Ground state of 25 particles with the Coulomb repulsion 1/r on a spherical cap

25 identical classical particles lie on the part z ≥ −1/2 of the sphere ρ² + z² = 1 (ρ is the distance from the z axis). Each of the 300 pairs adds v = 1/r, with r the straight-line distance. Enclose the lowest energy E₀ over all configurations.

Bounds are rounded outwards (lower ones down, upper ones up). Gaps come from the printed bounds, and shares of the gap are rounded so that they add up.

The tangent in r² at r = 1.44 gives v ≥ 1.0416 − 0.16745r² (rounded outwards). All points lie in a ball of squared radius 1, so Σ_pairs r² ≤ 625, and E₀ ≥ 207.8. A regular 25-gon at ρ = 1 has the distances 0.251, 0.497, 0.736, 0.964, 1.176, 1.369, 1.541, 1.689, 1.81, 1.902, 1.965, 1.996. Unrounded, they give v = 3.989, 2.011, 1.358, 1.038, 0.8507, 0.7304, 0.6489, 0.5922, 0.5526, 0.5257, 0.5090, 0.5010, so E₀ ≤ 332.7.

The best of 600 numerical descents (point group C3v), with its particles grouped by place on the meridian, and with distances and energies from the unrounded positions:
particles | ρ | z | azimuths φ (°) | nearest r | Σv within
1 | 0 | 1 | – | 0.739 | 0
6 | 0.69 to 0.7 | 0.71 to 0.73 | 20 80 140 200 260 320 | 0.68 to 0.69 | 15.7801
9 | 0.99 to 1 | 0.1 to 0.14 | 0 41 80 120 161 200 240 281 320 | 0.675 | 30.1534
9 | 0.866 | −0.5 | 20 60 101 140 180 221 260 300 341 | 0.587 | 34.5552
Pairs between rows add 8.0092 (1 with 2), 6.8128 (1 with 3), 5.1962 (1 with 4), 46.7130 (2 with 3), 34.0986 (2 with 4), 66.9840 (3 with 4). The total, verified and rounded up, gives E₀ ≤ 248.303.

Let K(x, x′) = Σ_m K_m(s, s′) cos m(φ − φ′), s being the place on the meridian. If each K_m is a positive semidefinite form in a few functions of s, then Σ_ij K, with i = j included, is a sum of squares. Subtracting it and sharing the one-body terms among the pairs gives E₀ ≥ 300 min [v − 2K(x, x′) + W(x) + W(x′)] with W = −K(x, x)/24. With functions adapted to the trial configuration above, a semidefinite program picks K at sampled positions, and the minimum is then bounded rigorously on small cells that cover all positions. Its dual, the relaxed optimum, is a pair distribution that no configuration need have. The table gives its (uncertified) particle count and mean z in zones cut midway between the rows above. Gaps are relative to 25a|v′(a)| = 37.0, with a = 0.675 the median nearest distance.
functions for m = 0, 1, … | relaxed optimum | lower bound | gap | seconds
4 2 2 1 | 0.29 at 0.96, 5.3 at 0.84, 7.3 at 0.23, 12.11 at −0.5 | 230.4 | 48% | 4.8
5 4 3 2 2 1 | 0.77 at 0.99, 6.81 at 0.69, 5.87 at 0.2, 11.55 at −0.5 | 242.53 | 16% | 5.1
7 6 5 4 4 3 2 1 | 0.69 at 0.99, 6.13 at 0.72, 8.05 at 0.17, 10.13 at −0.5 | 247.520 | 2.1% | 6.4
10 8 7 7 6 6 5 4 3 3 2 1 | 1 at 1, 5.91 at 0.72, 8.6 at 0.15, 9.49 at −0.5 | 248.170 | 0.36% | 16
12 11 10 9 9 8 7 7 6 5 5 4 3 2 1 | 1 at 1, 5.97 at 0.72, 8.6 at 0.14, 9.43 at −0.5 | 248.198 | 0.28% | 36

A harmonic costs nothing on a thin ring where its own sum vanishes. On the trial's first row of 9, the unrounded angles give Σ_ij cos m(φ − φ′) = 0, 0, 0.01, 0, 0, 0.03, 0, 0, 80.88, 0, 0, 0.11, 0, 0 for m = 1 to 14. Of the best kernel's gap of 0.105 (with shares from unrounded values), 43% is the trial's Σ_ij K, led by m = 0 (32%), m = 9 (5%) and m = 6 (4%). Passing from sampled positions to whole cells loses 31%, and the rest is pairs above the minimum.

The number n of particles with z > cos(9π/16) ≈ −0.195 is 16 in the trial and 15.57 in the best kernel's relaxed optimum. Once n is fixed, pairs with two, one or no particles there can have separate minima. For n = 16 a new kernel gives 120 × 0.834492 + 144 × 0.827414 + 36 × 0.804971 ≥ 248.265. One more kernel is made for n = 0 to 15 together and one for n = 17 to 25 together (73 s in all), and each n takes the best bound from any kernel, the earlier ones included:
n | E, at least
0 to 13 | 248.900
14 | 248.605
15 | 248.294
16 | 248.265
17 | 248.738
18 | 249.283
19 to 25 | 249.803
Bounds above 248.303 rule out all but n = 15 and 16 for a ground state. In all, 248.265 ≤ E₀ ≤ 248.303, a gap of 0.10% against the tangent's 109%.